A particle in an undecomino with three partitions

A B · ·
C D E ·
F G H I
J K · ·

A to K are unit squares. Walls of zero thickness stand between B and D, between C and D and between E and H. Bound the lowest eigenvalue λ of the continuum −∇² in the lettered region, with ψ = 0 on its walls. How is the kinetic energy shared between the directions?

Bounds, including the ranges in percent, are rounded outwards (lower ones down, upper ones up). Gaps and those ranges come from the printed bounds.

Enlarging the region lowers λ, so the enclosing 4×4 box gives λ ≥ π²(1/16 + 1/16) ≥ 1.233. Rounding it into a disc of the same area 11 also lowers it (Faber–Krahn), so λ ≥ 2.4048²π/11 ≥ 1.651. Along a wall-to-wall chord of length ℓ, the kinetic energy is at least π²/ℓ² per unit probability. Summed over the axis-parallel chords through a point, 1/ℓ² is 1/16 + 1/16 = 1/8 in F; 1/16 + 1/9 = 25/144 in G; 1/16 + 1/4 = 5/16 in A and J; 1/9 + 1/4 = 13/36 in D and K; 1/16 + 1 = 17/16 in C, H and I; 1/4 + 1 = 5/4 in B and E. So λ ≥ π²/8 ≥ 1.233.

The inscribed 2×2 rectangle FGJK gives λ ≤ π²/2 ≤ 4.935. A better trial state mixes the normalized ground states of four rectangles, each extended by zero: u₁ on FGJK (2×2, level 4.935), u₂ on ACFJ (1×4, level 10.49), u₃ on FGHI (4×1, level 10.49) and u₄ on DGK (1×3, level 10.97). Where they overlap, (∫uᵢuⱼ, ∫∇uᵢ·∇uⱼ) is (0.360, 1.12) for u₁u₂ and u₁u₃; (0.486, 1.74) for u₁u₄; (0.139, 0.172) for u₂u₃; (0.415, 0.712) for u₃u₄. These are rounded to the safe side, and ψ = 20u₁ + 2u₂ + 3u₃ + 2u₄ has ∫ψ² ≥ 534.528 and ∫|∇ψ|² ≤ 2528.058, so λ ≤ 4.730.

Hersch's method gives each shared edge its own number p, and adds p∫ψ² over that edge to the energy on one side and −p∫ψ² on the other, which changes nothing in total. Each square then separates into intervals with these Robin coefficients at their ends (∞ at walls), and λ is at least the lowest square's level. The table gives each interval's two coefficients and its ground state, with rounded constants and coordinates measured within the square, and adds up the exact levels, each rounded down.

square | x ends: ground state | y ends: ground state | level ≥
A | (∞, 2.5): sin(2.38x) | (−1.6, ∞): sinh(1.43(1−y)) | 5.66 − 2.04 = 3.62
B | (−2.5, ∞): sinh(2.46(1−x)) | (∞, ∞): sin(πy) | −6.08 + 9.86 = 3.78
C | (∞, ∞): sin(πx) | (−2.5, 1.6): cosh(2.51(1−y) + 0.76) | 9.86 − 6.29 = 3.57
D | (∞, 2.5): sin(2.38x) | (−1.6, ∞): sinh(1.43(1−y)) | 5.66 − 2.04 = 3.62
E | (−2.5, ∞): sinh(2.46(1−x)) | (∞, ∞): sin(πy) | −6.08 + 9.86 = 3.78
F | (∞, −0.3): sin(1.35x) | (0.4, 2.5): sin(1.36(1−y) + 0.50) | 1.82 + 1.84 = 3.66
G | (0.3, 2.5): sin(1.31(1−x) + 0.48) | (0.7, 1.6): cos(1.35y − 0.48) | 1.72 + 1.81 = 3.53
H | (−2.5, 2.5): exp(−2.5x) | (∞, ∞): sin(πy) | −6.25 + 9.86 = 3.61
I | (−2.5, ∞): sinh(2.46(1−x)) | (∞, ∞): sin(πy) | −6.08 + 9.86 = 3.78
J | (∞, −0.2): sin(1.43x) | (∞, −0.4): sin(1.26y) | 2.05 + 1.59 = 3.64
K | (0.2, ∞): sin(1.69(1−x)) | (∞, −0.7): sin(0.921y) | 2.85 + 0.84 = 3.69

Hence λ ≥ 3.53, set by G. Subdividing tightens this. Each row below uses the optimal p on its grid for the lower bound, and Rayleigh–Ritz with piecewise biquadratic functions for the upper one. Graded parts grow as 1:3:5:… from both ends.

parts per side | numbers p | functions | lower | upper | gap/upper | time
1 | 11 | 23 | 3.61 | 4.22 | 14% | 7 ms
2 equal | 66 | 133 | 3.72 | 4.13 | 9.9% | 20 ms
4 equal | 308 | 617 | 3.86 | 4.08 | 5.4% | 30 ms
8 equal | 1320 | 2641 | 3.94 | 4.06 | 3.0% | 0.1 s
8 graded | 1320 | 2641 | 3.993 | 4.041 | 1.2% | 0.1 s
16 graded | 5456 | 10913 | 4.021 | 4.037 | 0.40% | 0.7 s

The certificate's 3.53 closes 79% of the gap between Faber–Krahn's 1.651 and the upper bound 4.037.

Let T be the ground state's kinetic energy along the x axis. Multiplying that term by t is the same as dividing lengths along the axis by √t, and the new level is at most 4.037 + (t − 1)T.

t | lower | upper | hence
0.25 | 2.069 | 2.086 | T ≤ 2.63
0.64 | 3.176 | 3.198 | T ≤ 2.40
0.81 | 3.584 | 3.607 | T ≤ 2.39
1.21 | 4.463 | 4.490 | T ≥ 2.02
1.44 | 4.932 | 4.962 | T ≥ 2.03
4 | 8.925 | 8.976 | T ≥ 1.62

With 4.021 ≤ λ ≤ 4.037, T is 50% to 60% of λ along x (the best trial state has 54.7%).